13 strictly correlated electrons in a Gaussian dot

In the continuous plane, 13 electrons have a density ρ ∝ exp(−r²). Pairs at distance d repel with w = 1/d. V is the least mean repulsion of any plan, a joint distribution of the 13 positions with density ρ.

Bounds on V are rounded outwards (lower ones down, upper ones up), and percentages come from the printed numbers unless stated otherwise.

A first bound uses only ∫r²ρ = 13·1 = 13. As Σ_{i<j} d² = 13Σ|r_i|² − |Σr_i|², the mean d² of the 78 pairs is at most (1/6)·13 ≈ 2.17, and since w is falling and convex in d², V is at least 78 times w at that d²: V ≥ 52.9.

Upper bounds. The mean number N(r) within r is 1, 2, … at r = 0.283, 0.409, 0.512, 0.606, 0.697, 0.787, 0.879, 0.978, 1.09, 1.21, 1.37, 1.60. Cut ρ into 2600 thin annuli of equal weight, deal them into 200 equally likely configurations, optimize each one's angles and rotate it at random. Placing electrons at N(r) = t, 1 + t, 2 + t, … for 0 < t < 1 gives V ≤ 72.066, the zigzag t, 2 − t, 2 + t, 4 − t, 4 + t, … gives 71.914, and annealing the deal gives 71.838 (8 s).

Lower bounds. Suppose w ≥ g = u(r) + u(r′) + Σ_{l≤L} K_l(r, r′) cos lθ at all radii and mutual angles θ, where each kernel K_l is positive semidefinite. Summed over all pairs and self-pairs, its term is a sum of squared multipole moments, which average at least those of ρ (zero for l > 0). So V ≥ 12∫ρu + ½∬ρρK₀ − ½Σ∫ρK_l(r, r). A semidefinite program finds g in 20 radial splines, and interval arithmetic checks it everywhere, lowering it slightly where needed. Gaps to the best plan are relative to its repulsion:
L | unknowns | V ≥ | gap | time | g at r = r′ = 0.83
0 | 210 | 50.921 | 29% | 5 s | 0.602
1 | 420 | 64.508 | 10% | 7 s | 0.847 + 0.347 cos θ
2 | 630 | 69.213 | 3.7% | 10 s | 0.989 + 0.553 cos θ + 0.166 cos 2θ
3 | 840 | 70.971 | 1.2% | 11 s | 1.081 + 0.694 cos θ + 0.274 cos 2θ + 0.087 cos 3θ
4 | 1050 | 71.582 | 0.36% | 10 s | 1.140 + 0.785 cos θ + 0.345 cos 2θ + 0.140 cos 3θ + 0.043 cos 4θ
6 | 1470 | 71.767 | 0.099% | 18 s | 1.186 + 0.860 cos θ + 0.408 cos 2θ + 0.189 cos 3θ + 0.078 cos 4θ + 0.025 cos 5θ + 0.005 cos 6θ
8 | 1890 | 71.769 | 0.096% | 24 s | 1.186 + 0.860 cos θ + 0.408 cos 2θ + 0.189 cos 3θ + 0.078 cos 4θ + 0.025 cos 5θ + 0.005 cos 6θ
Terms of g under 0.0005 in size are left out.

So 71.769 ≤ V ≤ 71.838. What follows is uncertified. In the best plan, multipole fluctuations account for 6% of the unrounded gap (l = 0), 10% (l = 1), 6% (l = 2), 3% (l = 3), 3% (l = 4), 3% (l = 5) and 4% (l = 6). The rest is any other l, w − g on the plan's pairs, and discretization.

The bound's derivative approximates the Kantorovich potential v = δV/δρ; a trap −v would balance the repulsion. The last three columns are averages over the best plan, for an electron at r and for the count within r:
r | N(r) | ρ | v − v(2) | r² × outward force | distance to nearest neighbour | count's variance
0.12 | 0.19 | 4.1 | 10.7 | 0.03 | 0.57 | 0.2
0.22 | 0.61 | 3.9 | 10.5 | 0.18 | 0.51 | 0.2
0.4 | 1.92 | 3.5 | 9.59 | 0.96 | 0.54 | 0.6
0.53 | 3.18 | 3.1 | 8.73 | 2.01 | 0.54 | 0.4
0.65 | 4.48 | 2.7 | 7.83 | 3.29 | 0.58 | 0.6
0.77 | 5.81 | 2.3 | 6.87 | 4.75 | 0.58 | 0.9
0.89 | 7.11 | 1.9 | 5.91 | 6.30 | 0.63 | 0.2
1 | 8.22 | 1.5 | 5.05 | 7.62 | 0.68 | 1.0
1.2 | 9.92 | 0.98 | 3.63 | 9.48 | 0.77 | 0.3
1.4 | 11.17 | 0.58 | 2.43 | 10.62 | 0.83 | 0.7
1.8 | 12.49 | 0.16 | 0.657 | 11.72 | 1.1 | 0.2
2 | 12.76 | 0.076 | 0 | 12.00 | 1.2 | 0.2

How closely the rounded series for g follow w at r = r′ = 0.83 (rounded and not yet lowered, they can slightly exceed it):
θ | w | L = 1 | L = 2 | L = 4 | L = 8
15° | 4.615 | 1.182 | 1.667 | 2.318 | 2.549
30° | 2.328 | 1.148 | 1.551 | 1.971 | 2.069
45° | 1.574 | 1.092 | 1.380 | 1.553 | 1.565
60° | 1.205 | 1.021 | 1.183 | 1.199 | 1.202
75° | 0.990 | 0.937 | 0.988 | 0.967 | 0.985
90° | 0.852 | 0.847 | 0.823 | 0.838 | 0.851
105° | 0.759 | 0.757 | 0.702 | 0.759 | 0.759
120° | 0.696 | 0.674 | 0.630 | 0.694 | 0.695
150° | 0.624 | 0.546 | 0.593 | 0.611 | 0.623
180° | 0.602 | 0.500 | 0.602 | 0.603 | 0.603

Each program's dual is a relaxed pair distribution. In any plan 13 + 2⟨Σ_{i<j} cos lθ⟩ is a mean square, but these distributions need to keep it nonnegative only for l ≤ L:
l | L = 1 | L = 2 | L = 4 | L = 8 | plan
1 | 0.1 | 0.2 | 0.4 | 0.3 | 0.4
2 | −135 | 1.3 | 0.8 | 1.3 | 1.1
3 | 46 | −123 | 0.7 | 0.6 | 1.0
4 | 147 | 60 | 9 | 9 | 7
5 | −39 | 24 | −62 | 5 | 6
6 | −99 | 116 | 70 | 4 | 5